Consistent marginals for the spin-½ XXZ chain with a field along z and a field along x

Each site n ∈ ℤ has a spin Sₙ of length ½ (ħ = 1), and

H = Σₙ [SˣₙSˣₙ₊₁ + SʸₙSʸₙ₊₁ + 1.5 SᶻₙSᶻₙ₊₁ − 0.5 Sᶻₙ − 0.75 Sˣₙ].

Bound the ground-state energy per site, e, by requiring a cluster's density matrix to look translation invariant.

Gaps and percentages come from the printed, rounded numbers, unless stated otherwise.

On S₁…S₄, sharing each term equally among its copies gives

K = (1/3) (Sˣ₁Sˣ₂ + Sʸ₁Sʸ₂ + Sˣ₂Sˣ₃ + Sʸ₂Sʸ₃ + Sˣ₃Sˣ₄ + Sʸ₃Sʸ₄) + (1/2) (Sᶻ₁Sᶻ₂ + Sᶻ₂Sᶻ₃ + Sᶻ₃Sᶻ₄) − (1/8) (Sᶻ₁ + Sᶻ₂ + Sᶻ₃ + Sᶻ₄) − (3/16) (Sˣ₁ + Sˣ₂ + Sˣ₃ + Sˣ₄),

whose translates add up to H. The lowest of the 16 levels of K is −0.63172. So e ≥ −0.6318 (bounds are verified and rounded outwards). Averaged over translations, the true state has the same reduced density matrix (marginal) on S₁S₂S₃ and S₂S₃S₄, and minimizing ⟨K⟩ under that condition raises the bound to −0.6014. To see what matters, each row below requires one more operator to have the same mean on all its copies in the cluster. Each was picked for its gain and simplicity, from up to 13 tried at that step.

operator | copies' means in the previous optimal density matrix | e ≥ | part of the full gain so far | lost if only this row is dropped (from unrounded values)
SˣₙSˣₙ₊₁ + SʸₙSʸₙ₊₁ | −0.44, −0.14, −0.44 | −0.6187 | 43% | 2%
Sˣₙ | 0.18, 0.03, 0.03, 0.18 | −0.6066 | 83% | 37%
Sᶻₙ | 0.085, 0.006, 0.006, 0.085 | −0.6036 | 93% | 5%
SᶻₙSᶻₙ₊₁ | −0.173, −0.170, −0.173 | −0.6033 | 94% | 2%
SᶻₙSʸₙ₊₁Sʸₙ₊₂ | −0.013, −0.015 | −0.6032 | 94% | 1%
SʸₙSʸₙ₊₁Sᶻₙ₊₂ | −0.016, −0.013 | −0.6028 | 95% | 1%

The multipliers of these conditions add terms that cancel between translates. Rounded, they give the certificate

K′ = 0.28 (Sˣ₁Sˣ₂ + Sʸ₁Sʸ₂) + 0.44 (Sˣ₂Sˣ₃ + Sʸ₂Sʸ₃) + 0.28 (Sˣ₃Sˣ₄ + Sʸ₃Sʸ₄) + 0.38 Sᶻ₁Sᶻ₂ + 0.74 Sᶻ₂Sᶻ₃ + 0.38 Sᶻ₃Sᶻ₄ − 0.02 Sᶻ₁ − 0.23 Sᶻ₂ − 0.23 Sᶻ₃ − 0.02 Sᶻ₄ − 0.11 Sˣ₁ − 0.265 Sˣ₂ − 0.265 Sˣ₃ − 0.11 Sˣ₄ + 0.23 Sᶻ₁Sʸ₂Sʸ₃ − 0.23 Sᶻ₂Sʸ₃Sʸ₄ − 0.23 Sʸ₁Sʸ₂Sᶻ₃ + 0.23 Sʸ₂Sʸ₃Sᶻ₄.

The lowest of the 16 levels of K′ is −0.6043. So e ≥ −0.6043. The last row's −0.6028 uses the multipliers before rounding, and the full −0.6014 uses all the conditions, in separate certificates.

Matrix-product states of bond dimension χ give e ≤ −0.55699 (χ = 2), −0.564 (χ = 4) and −0.565 (χ = 8 to 32). The best product state found has −0.440, so the correlation energy is about 0.125. The table's three lower bounds impose no condition, equal means for the terms of H, and equal marginals. The gap from the third to −0.565 is given relative to the correlation energy.

cluster | states | no condition | terms of H | marginals | gap | time
S₁S₂ | 4 | −0.875 | −0.875 | −0.875 | 248% | 0.4 s
S₁S₂S₃ | 8 | −0.738 | −0.646 | −0.646 | 65% | 0.02 s
S₁…S₄ | 16 | −0.6318 | −0.6033 | −0.6014 | 29% | 0.03 s
S₁…S₅ | 32 | −0.657 | −0.601 | −0.600 | 28% | 0.04 s
S₁…S₆ | 64 | −0.623 | −0.584 | −0.581 | 13% | 0.2 s
S₁…S₇ | 128 | −0.622 | −0.582 | −0.581 | 13% | 3 s

Hence −0.581 ≤ e ≤ −0.565. The lower bound comes from the marginals on S₁…S₇, by a separate certificate that is not printed. On S₁…S₇, operators outside H close 6% of the gap left at −0.582.

uncertified mean | optimum on 4 spins | on 7 | trial state
SˣₙSˣₙ₊₁ + SʸₙSʸₙ₊₁ | −0.282 | −0.261 | −0.237
SᶻₙSᶻₙ₊₁ | −0.168 | −0.163 | −0.160
Sᶻₙ | 0.028 | 0.033 | 0.040
Sˣₙ | 0.071 | 0.077 | 0.092
SᶻₙSʸₙ₊₁Sʸₙ₊₂ | −0.011 | −0.013 | −0.014
SʸₙSʸₙ₊₁Sᶻₙ₊₂ | −0.011 | −0.013 | −0.014

The optimum has entropy 0.88 bits on S₁…S₄ but 1.23 on S₁S₂S₃, a drop that no translation-invariant state can have. On S₁…S₇ the drop is 0.70 bits.

With coefficient g on O = Sˣₙ, equal marginals within S₁…S₆ and freshly optimized trial states with χ ≤ 16 give:

g | e ≥ | e ≤ | product state | gap | ⟨O⟩ at the optimum | in the trial state
−0.375 | −0.557 | −0.539 | −0.392 | 12% | 0.041 | 0.046
−0.75 | −0.581 | −0.565 | −0.440 | 13% | 0.089 | 0.092
−1.125 | −0.629 | −0.609 | −0.515 | 21% | 0.158 | 0.143
−1.5 | −0.689 | −0.673 | −0.616 | 28% | 0.169 | 0.205
−2.25 | −0.90341 | −0.90303 | −0.90145 | 24% | 0.483 | 0.483